Two proposed lower bounds for three attracting masses, 3, 3 and 5

In the 3D continuum (ħ = 1), three particles with masses 3, 3 and 5 have
H = p₁²/6 + p₂²/6 + p₃²/10 − 3/r₁₂ − 1/r₁₃ − 5/r₂₃.
E is the bottom of the spectrum at zero total momentum, with no exchange symmetry imposed.
Test these claims.
(a) The local energy of exp(−9r₁₂/2 − 15r₁₃/8 − 75r₂₃/8) is −249/8 − (45/16)·cos θ₁ − (225/16)·cos θ₂ − (225/64)·cos θ₃, with θᵢ the angle at i. A triangle's cosines sum to at most 3/2, at 60°, so E ≥ −249/8 − (45/16 + 225/16 + 225/64)/2.
(b) Give the pairs 6/11, 8/11 and 8/11 of their own relative kinetic energy, which divides their ground states by those numbers: E ≥ −(27/4)/(6/11) − (15/16)/(8/11) − (375/16)/(8/11).

Final and intermediate bounds are rounded outwards (lower ones down, upper ones up) unless marked otherwise, with their coefficients rounded in the safe direction. Gaps come from the printed bounds.

1. A trial state. Any state's mean energy bounds E from above. Put r₁₂ = x + y, r₁₃ = x + z, r₂₃ = y + z, with volume r₁₂r₁₃r₂₃ dx dy dz. For the weight exp(−αx − βy − γz), let Π = αβγ. In units of 1/Π³, the overlap (the integral of 1) is 2(α + β + γ)(αβ + αγ + βγ) − 4Π, and the integral of 1/r₁₂ is 2α²β² + (α + β + γ)Π. By parts, ψ = e^(−F) has ⟨p²⟩ = ⟨∇²F⟩/2. Take ψ = exp(−r₁₂ − r₁₃ − 5r₂₃/2).
ψ² has (α, β, γ) = (4, 7, 7), Π = 196 and overlap 2·18·105 − 4·196 = 2996. 1/r₁₂ gives 2·28² + 3528 = 5096, 1/r₁₃ gives 2·28² + 3528 = 5096 and 1/r₂₃ gives 2·49² + 3528 = 8330.
Then p₁² gives 5096 + 5096 = 10192, p₂² gives 5096 + (5/2)·8330 = 25921 and p₃² gives 5096 + (5/2)·8330 = 25921. The kinetic energy is (1/6)·10192 + (1/6)·25921 + 0.1·25921 = 129164/15 and the net attraction is 3·5096 + 5096 + 5·8330 = 62034.
Multiplying the exponents by λ gives ⟨H⟩ ≤ 2.8742λ² − 20.705λ. At λ ≈ 3.602, E ≤ −20.705²/(4·2.8742) ≤ −37.28.

2. A bound that holds. Each of these momenta is conjugate to its pair's separation, and is squared using p₁ + p₂ + p₃ = 0:
k₁₂ = 3p₁/4 − p₂/4, k₁₂² = 3p₁²/4 + p₂²/4 − 3p₃²/16
k₁₃ = 0.8p₁ − p₃/5, k₁₃² = 0.8p₁² − 0.16p₂² + p₃²/5
k₂₃ = p₂/2 − p₃/2, k₂₃² = −p₁²/4 + p₂²/2 + p₃²/2
The kinetic energy is at least 0.219k₁₂² + 0.0808k₁₃² + 0.249k₂₃², term by term:
p₁²: (3/4)·0.219 + 0.8·0.0808 − (1/4)·0.249 ≤ 1/6
p₂²: (1/4)·0.219 − 0.16·0.0808 + (1/2)·0.249 ≤ 1/6
p₃²: −(3/16)·0.219 + 0.2·0.0808 + (1/2)·0.249 ≤ 0.1
As ak² − g/r ≥ −g²/(4a), E ≥ −(9/0.219 + 1/0.0808 + 25/0.249)/4 ≥ −38.47.

3. The claims.
(a) comes to −41.32 (rounded up). That's true, as E ≥ −38.47, but the argument fails. With unequal weights the equilateral triangle isn't the worst: the cosine terms reach 225/16 + 225/64 − 45/16 ≈ 14.77, not 10.20.
(b) comes to −45.90 (rounded down), and is sound. At zero total momentum the pairs' kinetic energies add up to the total with the weights (mᵢ + mⱼ)/11, which are 6/11, 8/11 and 8/11.

Result: −38.47 ≤ E ≤ −37.28. Relative to the trial state's total binding, 37.28, the gaps are 3.2% (shared kinetic energy) and 23.1% (claim (b)).